The best shape of cluster for the t–J model on the hyperhoneycomb lattice at n = 1/2

Spin-½ electrons move on an infinite three-dimensional lattice with sites A, B, C and D in each cell, and the operators c are projected so that no site is doubly occupied. Each cell's bonds, with the far end's cell offset in brackets, are of two types:
  α (zigzag chains): A–B, C–D, B–A(1,0,0), D–C(0,1,0), with t = 1, J = 0.4
  β (between chains): B–C, D–A(0,0,1), with t = 1.5, J = 0.9
Each site has three bonds.

  H = Σ_bonds [−t T_ij + J(S_i·S_j − (1/4) n_i n_j)],

with T_ij = Σ_σ (c†_iσ c_jσ + h.c.), n_i = n_i↑ + n_i↓ and S_i the spin at i. There are n = 1/2 electrons per site, or 2 per cell, and e is the ground-state energy per site.

Which of these clusters of six sites gives the highest lower bound on e? Sites are named by position, so B100 is site B of cell (1,0,0).
  (a) A001 B001 A101 B101 D200 A201
  (b) A000 B000 C000 A100 B100 A200
  (c) A001 B001 D100 A101 B101 A201
  (d) A000 B000 C000 D000 A100 B100
  (e) B000 C000 D000 C010 D010 A011
  (f) A000 B000 C000 D000 A001 C010
  (g) A001 B001 C001 D100 A101 B101
  (h) B000 C000 D000 A001 B001 C001
  (i) B000 C000 D000 A001 B010 C010

Bounds are rounded outwards (lower ones down, upper ones up). Gaps come from the printed numbers.

Averaging a ground state over the lattice's symmetries keeps its energy and gives equivalent terms equal means. All sites are equivalent. So if a cluster operator h has the same total coefficient, for each type of term, as one cell of H − μ Σ n_i, then 4e − 2μ = ⟨h⟩, which is at least the lowest level λ of h over all sectors of particle number and Sᶻ. Each bound has its own best μ, and a cluster's means refer to a mixture of the lowest states of h with the right density. A cell has four α bonds and two β bonds, so with the sites numbered as listed, equal weights are:
cluster | bonds | shape | weight of a bond (α, β) | of a site
(a) | α 12 23 34 46, β 56 | path | 1, 2 | 2/3
(b) | α 12 24 45 56, β 23 | tree | 1, 2 | 2/3
(c) | α 12 24 45 56, β 34 | tree | 1, 2 | 2/3
(d) | α 12 25 34 56, β 23 | tree | 1, 2 | 2/3
(e) | α 23 34 45, β 12 56 | path | 4/3, 1 | 2/3
(f) | α 12 34 46, β 23 45 | tree | 4/3, 1 | 2/3
(g) | α 12 25 56, β 23 45 | tree | 4/3, 1 | 2/3
(h) | α 23 45, β 12 34 56 | path | 2, 2/3 | 2/3
(i) | α 23 36, β 12 34 56 | tree | 2, 2/3 | 2/3

Upper bounds come from trial states. Uncorrelated sites, filled at random, have energy −17/320. A Fermi sea with one fixed spin direction on each site (a net spin of 0.25 per site) gives e ≤ −0.9271. Separate rods holding 5/6 of the bonds, in matrix-product states of bond dimension 120, give e ≤ −0.9368. A gap is the distance from a lower bound to −0.9368, relative to the energy −17/320 + 0.9368 ≈ 0.8837 gained over the uncorrelated sites.

Each bound is at its best μ. N lists the particle numbers in one optimal mixture, with uncertified probabilities.
cluster | equal weights | optimized weights | gap | N | seconds
(a) | −1.3948 | −1.2995 | 41% | 2 (0.086), 3 (0.828), 4 (0.086) | 0.2
(b) | −1.3173 | −1.2392 | 34% | 2 (0.126), 3 (0.748), 4 (0.126) | 0.2
(c) | −1.3686 | −1.2318 | 33% | 3 | 0.1
(d) | −1.2901 | −1.2031 | 30% | 2 (0.03), 3 (0.94), 4 (0.03) | 0.2
(e) | −1.3121 | −1.2957 | 41% | 3 | 0.1
(f) | −1.2603 | −1.2054 | 30% | 2 (0.04), 3 (0.92), 4 (0.04) | 0.2
(g) | −1.2132 | −1.1771 | 27% | 3 | 0.2
(h) | −1.2984 | −1.2789 | 39% | 3 | 0.1
(i) | −1.2236 | −1.1903 | 29% | 3 | 0.1

Cluster (g) is best either way. Reweighting helps (c) most, by 0.1368.

The weights of (a), at μ = −0.68, round to
  h = −0.09 T_12 − 0.55 T_23 − 0.89 T_34 − 2.47 T_46 − 3 T_56 + 0.29 S_1·S_2 + 0.6 S_2·S_3 + 0.73 S_3·S_4 − 0.02 S_4·S_6 + 1.8 S_5·S_6 − 0.02 n_1 n_2 + 0.13 n_2 n_3 − 0.05 n_3 n_4 − 0.46 n_4 n_6 − 0.45 n_5 n_6 + 0.08 n_1 + 0.15 n_2 + 0.29 n_3 + 0.42 n_4 + 0.77 n_5 + 1.01 n_6.
With 0, 1, 2, … electrons the lowest levels are about 0.00, −3.13, −3.837, −3.837, −3.841, −3.11, −0.33. The proved minimum gives e ≥ [−3.8415 − 0.68 × 2]/4 ≥ −1.3004. A separate certificate, not shown, has less rounded coefficients, and its own minimum over all particle numbers gives −1.2995.

The weights of (i), at μ = −0.51, round to
  h = −4(T_23 + T_36)/2 − 1.41(T_12 + T_56)/2 − 1.59 T_34 + 1.6(S_2·S_3 + S_3·S_6)/2 + 2.34(S_1·S_2 + S_5·S_6)/2 − 0.54 S_3·S_4 − 0.4(n_2 n_3 + n_3 n_6)/2 − 0.55(n_1 n_2 + n_5 n_6)/2 + 0.1 n_3 n_4 + 0.81(n_1 + n_5)/2 + 1.37(n_2 + n_6)/2 + 0.27 n_3 − 0.41 n_4.
The levels are about 0.00, −2.98, −3.713, −3.741, −3.729, −3.60, −0.92. The proved minimum gives e ≥ [−3.7413 − 0.51 × 2]/4 ≥ −1.1904. A separate certificate with less rounded coefficients gives −1.1903.

For (g), at μ = −0.41, h is the sum over rows of the coefficient times the average of the operators.
operators | equal share | mean at equal shares (uncertified) | optimized coefficient, rounded
T_ij on α bonds, total −4:
  T_12, T_56 | 2/3 | 0.66 | −1.94
  T_25 | 1/3 | 0.43 | −2.06
S_i·S_j on α bonds, total 1.6:
  S_1·S_2, S_5·S_6 | 2/3 | −0.10 | 0.21
  S_2·S_5 | 1/3 | −0.05 | 1.39
n_i n_j on α bonds, total −0.4:
  n_1 n_2, n_5 n_6 | 2/3 | 0.15 | −0.21
  n_2 n_5 | 1/3 | 0.27 | −0.19
n_i, total 1.64:
  n_1, n_6 | 1/3 | 0.44 | 0.01
  n_2, n_5 | 1/3 | 0.55 | 1.4
  n_3, n_4 | 1/3 | 0.51 | 0.23
The terms that leave no choice add −3(T_23 + T_45)/2 + 1.8(S_2·S_3 + S_4·S_5)/2 − 0.45(n_2 n_3 + n_4 n_5)/2.
The levels are about 0.00, −2.57, −3.78, −3.888, −3.871, −3.03, −0.83. The proved minimum gives e ≥ [−3.8883 − 0.41 × 2]/4 ≥ −1.1771. Equal weights let ⟨T_12⟩ exceed ⟨T_25⟩ by 0.23, and the optimum brings both to about 0.56.

The gap 0.2403 of (g) splits among the terms of H by the difference of their uncertified means:
term | coefficient per site | mean in the bound | in the best trial state | part of the gap
T_ij on α bonds | −1 | 0.5630 | 0.2737 | 0.289
T_ij on β bonds | −0.75 | 0.6684 | 0.7900 | −0.091
S_i·S_j on α bonds | 0.4 | −0.0748 | −0.0465 | 0.011
n_i n_j on α bonds | −0.1 | 0.1881 | 0.2311 | −0.004
S_i·S_j on β bonds | 0.45 | −0.1030 | −0.0399 | 0.028
n_i n_j on β bonds | −0.1125 | 0.1567 | 0.0978 | 0.007

Two shapes can share H, each adding its own λ. Pairing (g) with (a), (b), (c), (d), (e), (f), (h) or (i) gains nothing at this precision.

Result: −1.1771 ≤ e ≤ −0.9368, a gap of 27%. The lower bound comes from cluster (g), as worked above. The best mean-field energy found, −0.9271, is too high by 0.0097 to 0.2500.

With J set to zero, the optimized bounds become (a) −1.2100, (b) −1.1425, (c) −1.1366, (d) −1.1200, (e) −1.2100, (f) −1.1168, (g) −1.0769, (h) −1.1843 and (i) −1.1073, so the lead is unchanged.